Randomly cut springs in a harmonic diamond lattice: the zero-point energy

Atoms of mass 1 on an infinite diamond lattice move in three dimensions. A spring along the unit vector d costs ½K(d·(x_i − x_j))², with K = 4 to first neighbours (2 springs per atom) and K = 1 to second neighbours (6 springs per atom). Independently, with probability 1/2, each spring is removed.
Bound the quantum ground-state energy per atom, e, with ħ = 1.

Bounds and ranges, including those in percent, are rounded outwards (lower ends down, upper ends up). Gaps and other percentages come from the printed bounds.

Let ξ = 1 or 0 be the factor on a spring's stiffness, so that ξ_k = ⟨ξᵏ⟩ = 1/2 for every k ≥ 1. With D the force-constant matrix in mass-weighted coordinates, e = ½ tr √D per atom. This is 4.3529 to 4.3541 if every ξ = 1, and 0 if every ξ = 0. It is jointly concave in the ξ's and, as a trace norm, jointly convex in their square roots. By Jensen's inequality, the uniform crystal with ξ = 1/2 gives e ≤ 3.079, and that with ξ = 1/4 = ⟨√ξ⟩² gives e ≥ 2.176. The latter is also the energy of two pure domains, up to rounding.

At most μ₀ = 3 modes per atom can have ω > 0. The moments μ_k = tr Dᵏ per atom are sums over closed walks on the springs. Staying on one has the weight K(1/m_i + 1/m_j), and stepping to another at the same atom ±K/m times the cosine of their angle. Using one spring j times brings a factor ξ_j:
μ₁ = 28ξ₁ = 14
μ₂ = 152ξ₂ + (556/3)ξ₁² = 367/3
μ₃ = 1072ξ₃ + 2648ξ₁ξ₂ + (6526/9)ξ₁³ = 46391/36
μ₄ = 8288ξ₄ + (70336/3)ξ₁ξ₃ + (202822/27)ξ₂² + (564628/27)ξ₁²ξ₂ + (20789/27)ξ₁⁴ = 6283637/432

Now 2e sums ω over the modes, and μ_k sums ω²ᵏ. By Hölder's inequality, e ≤ ½√(μ₀μ₁) ≤ 3.241 and e ≥ ½√(μ₁³/μ₂) ≥ 2.368. Polynomials that are nonnegative for ω ≥ 0 and have no odd power beyond ω, summed over the modes, do better:
(ω − 1.5)²(ω − 3.5)²(ω² + 10ω + 30.25) = ω⁶ − 34.25ω⁴ + 576.4375ω² − 1312.5ω + 833.765625 ≥ 0, so 2625e ≤ 833.765625μ₀ + 576.4375μ₁ − 34.25μ₂ + μ₃, or e ≤ 2.922.
ω(ω − 2)²(ω − 3.5)²(596ω³ + 6556ω² + 25589ω + 37268) = 596ω⁸ − 20154ω⁶ + 246757.25ω⁴ − 1615775ω² + 1826132ω ≥ 0, so 3652264e ≥ 1615775μ₁ − 246757.25μ₂ + 20154μ₃ − 596μ₄, or e ≥ 2.665.

Such polynomials with n double roots need the moments up to μ_2n, and the best roots are Gauss nodes. The moments are exact, from an expansion in the fluctuations of ξ with the listed number of terms.
n | μ_2n/μ_(2n−1) | terms | e ≥ | e ≤ | gap/upper bound | seconds from n − 1 to n
2 | 11.3 | 12570 | 2.675 | 2.911 | 8.1% | 0.03
3 | 11.9 | 320766 | 2.754 | 2.868 | 4.0% | 0.7
In all, 2.754 ≤ e ≤ 2.868.

The random mixture lies 26.5% to 31.8% above two pure domains. At other probabilities, with n = 3:
probability | μ₁ | μ₂ | e ≥ | e ≤ | excess over domains
0.1 | 25.2 | 286.92 | 4.065 | 4.102 | 3.7% to 4.8%
0.25 | 21 | 218.25 | 3.630 | 3.683 | 11.1% to 12.9%
0.75 | 7 | 595/12 | 1.578 | 1.650 | 44.9% to 51.7%
0.9 | 2.8 | 1279/75 | 0.6789 | 0.6890 | 55.9% to 58.3%